Dicke model of 20 qubits

N = 20 qubits with Pauli matrices X, Y, Z couple to an untruncated mode through q = a + a† and y = ΣXᵢ/√N. In units of a's quantum,
H = a†a + 0.75ΣZᵢ + 0.6qy.
Enclose the ground energy E over all spin sectors, and ⟨q²⟩.

Bounds and percentage ranges are rounded outwards (lower ends down, upper ends up), and product states' energies are rounded up. Gaps and percentage errors come from the printed numbers.

With |A|² = A†A, a†a = |a − a†|²/4 + q²/4 − 1/2, so the commuting coordinates x = (q, y) have the potential xᵀKx/4, with K = [1, 1.2; 1.2, 0]. The qubits' splitting is Δ = 1.5. If their total spin were an oscillator (Holstein–Primakoff), the squared frequencies would be the eigenvalues of diag(1, 1.5)(K + diag(0, 1.5)), so z² − 3.25z + 0.09 = 0 and z ≈ 0.0279, 3.22. The unrounded roots estimate E as (Σ√z − 2.5)/2 − 15 ≈ −15.269. A product state with ⟨X⟩ = 0, and each mode in its best Gaussian state, gives E ≤ −15.000. Ritz's method on 1701 permutation-symmetric states about it gives E ≤ −15.237, a gain of C ≈ 0.237.

From below, subtract |A|²/4 for one operator A on each mode and each qubit, as if the ground state were a Gaussian in x.
For a: A = (a − a†) + 0.71q + 0.6y. Its commutator leaves (0.71 − 1)/2 = −0.145.
For a qubit: A = −icY + 1.26(X − y/√20) + (0.7q + 1.1y)/√20. Its own X has the weight 1.26 + (1.1 − 1.26)/20 = 1.252, so c = 1.5/1.252 ≈ 1.1981 makes the commutator supply 0.75Z. In the sum over the group, Σ(X − y/√N)² = N − y² and its cross terms cancel, so the group costs 20(c² + 1.26²)/4 ≤ 15.116.
Let W's rows be the linear forms in x that end each A. What is left of K is
K + diag(0, 1.26²) − WᵀW = [0.0059, 0.004; 0.004, 0.0176].
That is positive semidefinite, with the nonzero pivots 0.0059, 0.015, so E ≥ −0.145 − 15.116 = −15.261.

With more digits, and with parts of W left out:
restriction | lower bound | gap/C | time
no x in the mode's A (adiabatic) | −15.501 | 1.1 | 9 ms
W diagonal | −15.970 | 3.1 | 8 ms
no q in the qubits' A | −15.529 | 1.2 | 9 ms
no y in the mode's A | −15.372 | 0.57 | 10 ms
no restriction | −15.249 | 0.051 | 10 ms
The oscillator estimate is too low by 8.4% to 14% of C.

Re-optimized squares give H + 0.05q² ≥ −15.137 and H − 0.01q² ≥ −15.283. Subtracting E ≤ −15.237 and dividing shows 2 ≤ ⟨q²⟩ ≤ 4.6 in the ground state, where a's vacuum has 1.

With one thing changed, and C taken afresh in each row:
change | product state's ⟨X⟩ | its energy | oscillator estimate | E | gap/C
mode–qubit couplings × 0.25 | 0 | −15.0000000 | −15.0091729 | [−15.0091689, −15.0091664] | 2.7e-4
× 0.5 | 0 | −15.000000 | −15.039077 | [−15.038990, −15.038940] | 0.0013
× 0.75 | 0 | −15.00000 | −15.10058 | [−15.09980, −15.09929] | 0.0051
× 1.5 | 0.886 | −19.672 | unstable | [−19.914, −19.717] | 4.4
× 2 | 0.965 | −30.753 | unstable | [−30.918, −30.768] | 10
each N × 4 | 0 | −60.0000 | −60.2689 | [−60.2620, −60.2561] | 0.023
each N × 20 | 0 | −300.0000 | −300.2689 | [−300.2674, −300.2654] | 0.0075